The three lowest ¹Pᵉ levels of C⁴⁺, with all forces screened at κ = 0.02

Two electrons move in continuous space around a fixed nucleus of charge 6. In atomic units,
H = p₁²/2 + p₂²/2 − 6exp(−0.02r₁)/r₁ − 6exp(−0.02r₂)/r₂ + exp(−0.02r₁₂)/r₁₂.
The ¹Pᵉ sector has L = 1, even parity and symmetry in the positions of 1 and 2. It has no s orbitals, so its continuum starts at E∞, the screened 2p energy of C⁵⁺. Enclose its lowest levels E₁ ≤ E₂ ≤ E₃, relative to the binding energies Bₖ = E∞ − Eₖ, taking the bound on E₄ from a homotopy.

Bounds and the final ranges are rounded outwards (lower ends down, upper ends up), but Ritz values along the path to the nearest. Gaps, shortfalls and margins come from the printed numbers, unless stated otherwise.

The start. Dropping exp(−0.02r₁₂)/r₁₂ leaves H(0), two electrons in −6exp(−0.02r)/r. Counting nodes in interval arithmetic gives −4.380993437 ≤ E∞ ≤ −4.380993436. Every other orbital with l ≥ 1 lies above −1.9, and twice that exceeds E∞, so below E∞ one electron stays in 2p. Screening raises a level by between 0 and 0.12:
orbital | Coulomb | screened ≥ | Coulomb + 0.12
3p | −2.000000 | −1.882488 | −1.880000
4p | −1.125000 | −1.009478 | −1.005000
5p | −0.720000 | −0.607005 | −0.600000
6p | −0.500000 | −0.390002 | −0.380000
7p | −0.367347 | −0.260715 | −0.247347
8p | −0.281250 | −0.178406 | −0.161250
9p | −0.222222 | −0.123443 | −0.102222
10p | −0.180000 | −0.085558 | −0.060000
Adding E∞, the lowest ¹Pᵉ levels of H(0) are at least −6.2635 (2p3p), −5.3905 (2p4p), −4.9880 (2p5p), −4.7710 (2p6p), −4.6418 (2p7p), −4.5594 (2p8p), −4.5045 (2p9p) and −4.4666 (2p10p).

The homotopy. H(t) = H(0) + t exp(−0.02r₁₂)/r₁₂ increases with t, so a lower bound on a level holds for all later t. Each step picks a t at which level j is still under the known bound ρ on level j + 1, and bounds level j by Temple's inequality, Eⱼ ≥ ⟨H⟩ − σ²/(ρ − ⟨H⟩), for a function of 99 terms with variance σ². It starts from H(0)'s level 6, and rounds each bound down:
t | known | ⟨H(t)⟩ | σ² | new
0.97 | E₆ ≥ −4.5594 | −4.56021 | 9.27e-7 | E₅ ≥ −4.5614
1 | E₅ ≥ −4.5614 | −4.65233 | 1.66e-6 | E₄ ≥ −4.6524
So the index falls from 6 to 4, and that level's Ritz value at t = 1 is −4.6523.

The lowest Ritz values along the path, in the homotopy's space of 99 terms:
t | E₁ | E₂ | E₃ | E₄ | E₅
0 | −6.2635 | −5.3905 | −4.9880 | −4.7710 | −4.6417
0.25 | −6.1479 | −5.3197 | −4.9420 | −4.7395 | −4.6193
0.5 | −6.0348 | −5.2510 | −4.8976 | −4.7092 | −4.5979
0.75 | −5.9241 | −5.1844 | −4.8548 | −4.6802 | −4.5774
1 | −5.8159 | −5.1199 | −4.8136 | −4.6523 | −4.5579

Temple and Lehmann. Take the bound on E₄ as ρ = −4.6524. No level lies between E₃ and ρ, so (H − E₃)(H + 4.6524) ≥ 0. Any ψ with ⟨H⟩ < −4.6524 and variance σ² then gives E₃ ≥ ⟨H⟩ − σ²/(−4.6524 − ⟨H⟩). Temple's bound uses the third Rayleigh–Ritz function, and Lehmann's the function that maximizes the right-hand side, among
ψ = AP(Ω) exp(−3r₁ − r₂) + AP(Ω − 2) exp(−4.5r₁ − 4.5r₂) + (1 ↔ 2),
where wⱼ = xⱼ + iyⱼ, A = w₁z₂ − z₁w₂, and each P(n) is any polynomial of degree n in r₁, r₂, r₁₂ (absent for n < 0). The table gives the Ritz upper bound, that function's variance, the two lower bounds, and the gap from Lehmann to Ritz.
Ω | terms | Ritz | σ² | Temple | Lehmann | gap/B₃ | seconds
1 | 4 | −1.93 | 3.82 | – | – | – | 0.08
2 | 10 | −4.6618 | 0.694 | −79 | −5.11 | 1.0 | 0.1
3 | 21 | −4.8130 | 0.00256 | −4.829 | −4.8151 | 0.0049 | 0.4
4 | 38 | −4.81359 | 9.59e-5 | −4.81419 | −4.81375 | 3.7e-4 | 0.7
5 | 63 | −4.813601 | 6.24e-6 | −4.813640 | −4.813625 | 5.5e-5 | 1
6 | 97 | −4.8136014 | 1.38e-6 | −4.8136100 | −4.8136060 | 1.1e-5 | 4
7 | 142 | −4.81360145 | 2.42e-7 | −4.8136030 | −4.81360213 | 1.6e-6 | 5
Up to Ω = 1 the Ritz value exceeds −4.6524, so no lower bound is given. At Ω = 3, by the unrounded values, Lehmann gives up about 4.3e-4 in ⟨H⟩ to cut σ² from 0.00256 to 3.91e-4. Interval arithmetic certifies −4.81360213 ≤ E₃ ≤ −4.81360145, and the upper bound gives the scale B₃ ≈ 0.4326.

A certificate of 10 terms:
ψ = (1 − 2.107r₂ − 0.09705r₁₂ + 1.053r₂² + 0.03124r₂r₁₂ + 0.01152r₁₂² − 0.1542r₂³ − 0.003363r₂r₁₂² + 0.003644r₂⁴) A exp(−3r₁ − r₂) + (0.4859r₂r₁₂) A exp(−4.5r₁ − 4.5r₂) + (1 ↔ 2)
has ⟨H⟩ ≈ −4.81357 and σ² ≈ 1.92e-4. Subtracting 1.92e-4/0.16117 gives E₃ ≥ −4.8148, which is 0.0028 B₃ short of the upper bound. Refitting without each term in turn, with unrounded coefficients, multiplies the shortfall by 6.1, 9.2, 6.5, 8.1, 2.5, 2.4, 4.7, 4.1, 1.5, 1.4.

What mattered for E₃. With the space at Ω = 6 restricted in one way at a time, the unrounded bounds lie this far from the unrounded Ritz value at Ω = 7, in units of B₃:
restriction | terms | Ritz above | Lehmann below
full space | 97 | 8.9e-8 | 1.0e-5
without exp(−4.5r₁ − 4.5r₂) | 84 | 4.1e-7 | 3.9e-5
no r₁₂ in P | 34 | 4.8e-4 | 0.0020
even powers of r₁₂ in P | 58 | 4.0e-5 | 0.0010
P linear in r₁₂ | 59 | 3.1e-6 | 2.3e-4
P quadratic in r₁₂ | 76 | 1.6e-7 | 2.1e-5

Level 2. The lower bound on E₃, rounded down, now serves as ρ = −4.814, with
ψ = AP(Ω) exp(−3r₁ − 1.2r₂) + AP(Ω − 2) exp(−4.5r₁ − 4.5r₂) + (1 ↔ 2).
Ω | terms | Ritz | σ² | Temple | Lehmann | gap/B₂ | seconds
1 | 4 | −5.00 | 0.568 | −8.1 | −5.77 | 1.0 | 0.09
2 | 10 | −5.1166 | 0.0115 | −5.155 | −5.1239 | 0.0099 | 0.1
3 | 21 | −5.11987 | 3.90e-4 | −5.1212 | −5.12022 | 4.7e-4 | 0.4
4 | 38 | −5.119932 | 1.23e-5 | −5.119973 | −5.119961 | 3.9e-5 | 1
5 | 63 | −5.1199327 | 3.51e-6 | −5.119945 | −5.1199386 | 8.0e-6 | 2
6 | 97 | −5.1199328 | 7.22e-7 | −5.1199352 | −5.1199341 | 1.8e-6 | 3
At Ω = 2, by the unrounded values, Lehmann gives up about 0.0032 in ⟨H⟩ to cut σ² from 0.0115 to 0.00313. So −5.1199341 ≤ E₂ ≤ −5.1199328, and the upper bound gives the scale B₂ ≈ 0.7389.

A certificate of 9 terms:
ψ = (1 − 1.94r₂ − 0.128r₁₂ + 0.714r₂² + 0.0268r₂r₁₂ + 0.0161r₁₂² − 0.0443r₂³ − 0.00161r₁₂³) A exp(−3r₁ − 1.2r₂) + (0.658r₂r₁₂) A exp(−4.5r₁ − 4.5r₂) + (1 ↔ 2)
has ⟨H⟩ ≈ −5.119618 and σ² ≈ 3.81e-4. Subtracting 3.81e-4/0.305618 gives E₂ ≥ −5.12087, which is 0.0013 B₂ short of the upper bound. Refitted without each term in turn, the shortfall grows by factors of 5.8, 9.3, 5.5, 7.1, 1.6, 1.6, 2.6, 1.5, 1.8.

Where the slack in E₂ is. By quadrature, each range of the larger distance holds these shares of the Ritz function's probability and variance:
max(r₁, r₂) | probability at Ω = 5 | σ² at Ω = 2 | σ² at Ω = 5
below 0.3 | < 0.1% | 0.6% | 1.0%
0.3 to 1 | 0.5% | 53.0% | 19.5%
1 to 4 | 34.0% | 35.9% | 70.5%
4 to 10 | 65.5% | 10.5% | 8.5%
above 10 | < 0.1% | < 0.1% | 0.5%

Level 1. The lower bound on E₂, rounded down, now serves as ρ = −5.12, with
ψ = AP(Ω) exp(−3r₁ − 2.2r₂) + AP(Ω − 2) exp(−4.5r₁ − 4.5r₂) + (1 ↔ 2).
Ω | terms | Ritz | σ² | Temple | Lehmann | gap/B₁ | seconds
0 | 1 | −5.32 | 2.53 | −18 | −18 | 8.8 | 0.06
1 | 4 | −5.790 | 0.132 | −5.99 | −5.859 | 0.048 | 0.1
2 | 10 | −5.8148 | 0.00814 | −5.827 | −5.8170 | 0.0015 | 0.1
3 | 21 | −5.815895 | 3.11e-4 | −5.81635 | −5.815933 | 2.6e-5 | 0.4
4 | 38 | −5.81591827 | 4.76e-6 | −5.8159252 | −5.81591909 | 5.7e-7 | 0.6
So −5.81591909 ≤ E₁ ≤ −5.81591827, and the upper bound gives the scale B₁ ≈ 1.435.

A certificate of 8 terms:
ψ = (r₂ + 1.03r₁ − 0.254r₁₂ − 0.427r₁r₂ + 0.246r₂r₁₂ − 0.0515r₁₂² + 0.223r₂³ + 0.0557r₁r₂r₁₂) A exp(−3r₁ − 2.2r₂) + (1 ↔ 2)
has ⟨H⟩ ≈ −5.815124 and σ² ≈ 6.78e-4. Subtracting 6.78e-4/0.695124 gives E₁ ≥ −5.81610, which is 1.3e-4 B₁ short of the upper bound. Refitted without each term in turn, the shortfall grows by factors of 130, 60, 2.7, 23, 4.8, 2.6, 190, 5.2.

Uncertified moments of three trial functions for E₁, where a cusp is the mean logarithmic slope of ψ/A at contact:
function | Ritz, Ω = 2 | Lehmann, Ω = 2 | Ritz, Ω = 4
⟨r₁⟩ = ⟨r₂⟩ | 1.552 | 1.513 | 1.566
⟨r₁₂⟩ | 2.476 | 2.405 | 2.501
⟨1/r₁₂⟩ | 0.4499 | 0.4627 | 0.4473
cusp in r₁ (Kato's value: −3) | −2.976 | −2.996 | −3.000

What the starting level buys:
start at t = 0 | steps in t | E₄ ≥ | margin over E₃'s upper bound, in B₃
E₄ ≥ −4.771 | none | −4.771 | 0.098
E₅ ≥ −4.6418 | 1 | −4.6525 | 0.37
E₆ ≥ −4.5594 | 0.97, 1 | −4.6524 | 0.37
E₇ ≥ −4.5045 | 0.88, 1, 1 | −4.6524 | 0.37
E₈ ≥ −4.4666 | 0.815, 1, 1, 1 | −4.6524 | 0.37

What follows. One unit of energy is about 27.211 eV, and the approximate values come from the lower ends. The last 2 columns show how far each lower bound falls short of the best upper one, divided by that level's scale.
k | Bₖ | ≈ Bₖ in eV | H(0) | Lehmann
1 | 1.43492483 to 1.43492566 | 39.0 | 0.31 | 5.7e-7
2 | 0.7389393 to 0.7389407 | 20.1 | 0.37 | 1.8e-6
3 | 0.43260801 to 0.43260870 | 11.8 | 0.40 | 1.6e-6
The fourth ¹Pᵉ level is bound by at most 0.28.